The size of the ground state of the Cornell potential for charmonium, from energies alone

In the continuum in three dimensions, H = −0.625∇² + V(r), in GeV and GeV⁻¹, for two quarks of mass 1.6, with V(r) = −0.25/r + 0.15r. Without its wavefunction, bound the ground state's kinetic energy ⟨T⟩, ⟨r²⟩, ⟨1/r⟩, the density at the origin, and the polarizability α, defined by the second-order shift −½αF² under a potential Fz. Each gap is relative to the middle of its interval.

Bounds are rounded outwards (lower ones down, upper ones up), and the least transition energy Δ is rounded down. Gaps and other percentages come from the printed numbers.

Validated node counts give 0.4245623 < E < 0.4245624 for the ground state, and put the lowest p level above 0.7294393. So every dipole transition costs at least Δ = 0.304876. The Thomas–Reiche–Kuhn sum Σ(Eₙ − E)|⟨n|z|0⟩|² = 0.625 then gives ⟨r²⟩ ≤ 1.875/Δ ≤ 6.1501 and ⟨T⟩ ≥ 3Δ/4 ≥ 0.22865 (Bertlmann–Martin).

For any f, the ground-state energy E(δ) of H + δf is concave in δ, with slope ⟨f⟩ at 0. So ⟨f⟩ lies between (E(δ) − E)/δ and (E − E(−δ))/δ, which need only lower bounds on E(±δ) and the upper bound on E. A numerical wavefunction was used to choose the size of δ, but any δ gives valid bounds.

For f = T, which changes the mass:
δ | E(δ) above | lower | E(−δ) above | upper | gap
0.1 | 0.44779 | 0.232 | 0.39926 | 0.254 | 9.1%
0.02 | 0.4293613 | 0.2399 | 0.4196812 | 0.2441 | 1.7%
0.004 | 0.4255285 | 0.24152 | 0.4235927 | 0.24243 | 0.38%

For f = r², H − δf is unbounded below, which gives no upper bound:
δ | E(δ) above | lower
0.005 | 0.453232 | 5.73
0.001 | 0.4305277 | 5.965
0.0002 | 0.4257658 | 6.017

For f = 1/r:
δ | E(δ) above | lower | E(−δ) above | upper | gap
0.05 | 0.454236 | 0.593 | 0.393950 | 0.613 | 3.3%
0.01 | 0.4305708 | 0.6008 | 0.4185163 | 0.6047 | 0.65%
0.002 | 0.4257670 | 0.60230 | 0.4233561 | 0.60315 | 0.14%

For f = V′ = 0.25/r² + 0.15:
δ | E(δ) above | lower | E(−δ) above | upper | gap
0.05 | 0.4395944 | 0.3006 | 0.4090989 | 0.3093 | 2.9%
0.01 | 0.4276014 | 0.3039 | 0.4215060 | 0.3057 | 0.59%
0.002 | 0.4251715 | 0.30455 | 0.4239524 | 0.30500 | 0.15%

From ⟨T⟩ ≤ 0.24243, Heisenberg's inequality gives ⟨r²⟩ ≥ 1.40625/⟨T⟩ ≥ 5.8006, and its Coulomb version gives ⟨1/r⟩ ≤ √(⟨T⟩/0.625) ≤ 0.62281. The first is exact for a Gaussian and the second for an exponential. At the uncertified true values, ⟨T⟩ ≈ 0.24197, ⟨r²⟩ ≈ 6.0309 and ⟨1/r⟩ ≈ 0.60272, these two inequalities miss by 3.6% and 3.2%, while the sum rule misses ⟨r²⟩ by 2.0% and ⟨T⟩ by 5.5%.

Altogether 6.017 ≤ ⟨r²⟩ ≤ 6.1501. Since α = 2Σ|⟨n|z|0⟩|²/(Eₙ − E), Cauchy–Schwarz with the sum rule gives α ≥ ⟨r²⟩²/2.8125 ≥ 12.87 (Kirkwood), and replacing each denominator by Δ gives α ≤ 2⟨r²⟩/(3Δ) ≤ 13.45. By Schwinger's identity, |ψ(0)|² = ⟨V′⟩/(2.5π) is between 0.038776 and 0.038834.

The same steps for other parameters, each with its own small δ:
- V = −0.25/r + 0.2r has Δ = 0.36206 and 0.2715 ≤ ⟨T⟩ ≤ 0.2865, so 4.908 ≤ ⟨r²⟩ ≤ 5.179, which miss the uncertified 5.0867 by 3.5% and 1.8%. Concavity gives ⟨r²⟩ ≥ 5.078, so 9.16 ≤ α ≤ 9.54.
- V = −0.4/r + 0.15r has Δ = 0.34823 and 0.2611 ≤ ⟨T⟩ ≤ 0.2872, so 4.896 ≤ ⟨r²⟩ ≤ 5.385, which miss the uncertified 5.2134 by 6.1% and 3.3%. Concavity gives ⟨r²⟩ ≥ 5.203, so 9.62 ≤ α ≤ 10.4.
- V = −0.4/r + 0.2r has Δ = 0.40824 and 0.3061 ≤ ⟨T⟩ ≤ 0.3335, so 4.216 ≤ ⟨r²⟩ ≤ 4.593, which miss the uncertified 4.4621 by 5.5% and 2.9%. Concavity gives ⟨r²⟩ ≥ 4.450, so 7.04 ≤ α ≤ 7.51.
- V = −0.6/r + 0.15r has Δ = 0.41815 and 0.3136 ≤ ⟨T⟩ ≤ 0.3653, so 3.849 ≤ ⟨r²⟩ ≤ 4.485, which miss the uncertified 4.2502 by 9.4% and 5.5%. Concavity gives ⟨r²⟩ ≥ 4.237, so 6.38 ≤ α ≤ 7.16.
- V = −0.6/r + 0.2r has Δ = 0.48151 and 0.3611 ≤ ⟨T⟩ ≤ 0.4138, so 3.398 ≤ ⟨r²⟩ ≤ 3.895, which miss the uncertified 3.7141 by 8.5% and 4.9%. Concavity gives ⟨r²⟩ ≥ 3.705, so 4.88 ≤ α ≤ 5.40.